A bulk donor with uniaxial chiral spin–orbit coupling

In effective atomic units, H = ½p² + (σ_xp_x + σ_yp_y) + 0.2σ_zp_z − 1/r, with Pauli matrices σ. Enclose E, the lowest level with J_z = L_z + σ_z/2 = 1/2, in the 3D continuum.

Bounds are rounded outwards (lower ones down, upper ones up). Gaps and percentages come from the printed numbers.

Without the attraction, H₀ has the lowest band ½p² − √(p_x² + p_y² + (0.2p_z)²). Its minimum is at |p| = 1, where the energy is E₀ = −1²/2 = −0.5.

Absorbing the coupling into a matrix gauge field costs at most (0.04 + 1 + 1)/2, so the diamagnetic inequality gives E ≥ −0.5 − 1.02 = −1.52. Giving 0.245p² to the attraction puts its lowest level in this sector, n = 1, at −0.5/0.49. Then the band of H₀ − 0.245p² starts at −1²/1.02 = −50/51. Together, E ≥ −2.0009. From above, the trial function e^(−λr) with nℓ, m, spin = 1s, 0, ↑ has ⟨H⟩ = 0.5λ² − λ, and λ = 1 gives E ≤ −0.5.

To prove E ≥ ε, show that H − ε has no negative eigenvalue. For a share t of the kinetic energy, write H − ε = [t(p² + λ²)/2 − 1/r] + W. The bracket is diagonal in the Sturmians, which are Coulomb functions with the common exponent λ and ⟨1/r⟩ = 1, here times i^ℓ. Its entries are tλn − 1, with n = radial nodes + ℓ + 1, so only the first few are negative. If W ≥ 0, then W ≥ WP(PWP)⁻¹PW for any projector P (Aronszajn), and with P on a few Sturmians that leaves a finite matrix. For one function φ, with w = ⟨s, Wφ⟩ on each Sturmian s, the determinant changes sign, so that one negative eigenvalue is lifted, if ⟨φ, Wφ⟩ + Σw²/(tλn − 1) < 0. Sturmians left out of a table have w = 0.

Take t = 0.4, λ = 1.8 and ε = −1.49. Then the band of H₀ − 0.2p² starts at −1²/1.2 = −5/6. That is at least ε + tλ²/2 = −0.842, so W ≥ 0. For the single Sturmian φ with nℓ, m, spin = 1s, 0, ↑,
  Wφ = [1.08/r − 0.13 + (σ_xp_x + σ_yp_y) + 0.2σ_zp_z]φ.
The table has each operator's element between s and φ at λ = 1. By scaling, w is their sum with the weights −0.13/1.8 ≈ −0.072222, 1 and 0.2, plus 1.08 for s = φ.
s (nℓ, m, spin) | overlap | σ_xp_x + σ_yp_y | σ_zp_z | w | tλn − 1 | w²/(tλn − 1)
1s, 0, ↑ | 1 | 0 | 0 | 1.008 | −0.28 | −3.629
2s, 0, ↑ | −√2/2 | 0 | 0 | 0.05107 | 0.44 | 0.0059
2p, 1, ↓ | 0 | −1 | 0 | −1.000 | 0.44 | 2.273
2p, 0, ↑ | 0 | 0 | √2/2 | 0.1414 | 0.44 | 0.04544
The last column and ⟨φ, Wφ⟩ = 1.008 add up to −0.30 < 0. That lifts the bracket's only negative entry, so E ≥ −1.49.

A mixture φ = Σ c·s does better, at t = 0.4, λ = 1.5 and ε = −1.303. Then the band of H₀ − 0.2p² starts at −1²/1.2 = −5/6. That covers ε + tλ²/2 = −0.853. With ⟨X⟩ for ⟨s, Xφ⟩ at λ = 1.5,
  w = ⟨s, Wφ⟩ = 0.9·n·c + 0.178⟨1⟩ + ⟨σ_xp_x + σ_yp_y⟩ + 0.2⟨σ_zp_z⟩.
s (nℓ, m, spin) | c | ⟨1⟩ | ⟨σ_xp_x + σ_yp_y⟩ | ⟨σ_zp_z⟩ | w | tλn − 1 | w²/(tλn − 1)
1s, 0, ↑ | 20 | 12.862 | −8.0000 | −0.70711 | 12.148 | −0.4 | −368.93
2s, 0, ↑ | 1 | −8.0948 | 0 | 0 | 0.35913 | 0.2 | 0.645
2p, 1, ↓ | 8 | 10.667 | −20.000 | 0 | −3.7013 | 0.2 | 68.498
2p, 0, ↑ | −1 | −1.33333 | 0 | 14.1421 | 0.79109 | 0.2 | 3.1291
3s, 0, ↑ | 0 | −0.81650 | 4.6188 | 0.40825 | 4.5551 | 0.8 | 25.936
3p, 1, ↓ | 0 | −5.3333 | −1.4142 | 0 | −2.3635 | 0.8 | 6.9827
3p, 0, ↑ | 0 | 0.66667 | 0 | 1.0000 | 0.31867 | 0.8 | 0.127
3d, 1, ↓ | 0 | 0 | 1.41421 | −8.00000 | −0.18579 | 0.8 | 0.0431
3d, 0, ↑ | 0 | 0 | 6.5320 | −1.1547 | 6.3011 | 0.8 | 49.630
Here Σ cw = 212.9 and the last column sums to −213.9. Their total is negative, so E ≥ −1.303.

Now P takes all Sturmians with n ≤ N. The upper bound is Rayleigh–Ritz's in the same shells, with its own λ, and both are checked in interval arithmetic.
N | functions | λ | t | lower | upper | gap/binding | seconds, given λ
1 | 1 | 1.7 | 0.42 | −1.47 | −0.50 | 1.3 | 0.008
2 | 4 | 1.6 | 0.38 | −1.293 | −1.134 | 0.22 | 0.008
3 | 9 | 1.6 | 0.36 | −1.243 | −1.205 | 0.052 | 0.008
5 | 25 | 1.6 | 0.354 | −1.22937 | −1.22819 | 0.0016 | 0.01
7 | 49 | 1.6 | 0.354 | −1.2289877 | −1.228956 | 4.3e-5 | 0.02
10 | 100 | 1.6 | 0.35 | −1.22897782 | −1.22897770 | 1.6e-7 | 0.02
The binding energy obeys 0.72897770 ≤ E₀ − E ≤ 0.72897782, and relative gaps use its lower end. The earlier lower bounds fall short of the best upper one by 40% (diamagnetic inequality), 106% (shared kinetic energy), 36% (one-function projection) and 10% (mixture).

Perturbation theory from −1/2 adds −1.02 (ℓ = 1) at second order. Its total, −1.520, is below the best lower bound by 40% of the binding energy.

Keeping only the lowest angular momenta, at N = 7 and the same λ, with t searched afresh:
max ℓ | its weight in ψ at N = 10 (uncertified) | lower | upper
0 | 0.5835 | −1.46 | −0.49
1 | 0.3621 | −1.283 | −1.165
2 | 0.0430 | −1.2386 | −1.214
3 | 0.0099 | −1.2306 | −1.2270
4 | 0.0013 | −1.22923 | −1.22860

The best Ritz function's moments (uncertified), with the first trial's in brackets, are ⟨1/r⟩ ≈ 1.20 (1.00), ⟨r⟩ ≈ 1.21 (1.50), ⟨σ_xp_x + σ_yp_y⟩ ≈ −1.25 (0), ⟨σ_zp_z⟩ ≈ −0.0577 (0) and ⟨σ_z⟩ ≈ 0.262 (1.00).

Other levels, bounded the same way:
sector | level | lower | upper | level − E ≥ | ≤
J_z = 3/2 | 1 | −0.85510 | −0.85508 | 0.37387 | 0.37390
J_z = 5/2 | 1 | −0.74273 | −0.74272 | 0.48624 | 0.48626

Varying a factor on the coupling:
factor | E₀ | binding at least | at most
0.3 | −0.045 | 0.54004 | 0.54005
0.7 | −0.245 | 0.64775 | 0.64776
1 | −0.5 | 0.72897 | 0.72898
1.4 | −0.98 | 0.82614 | 0.82615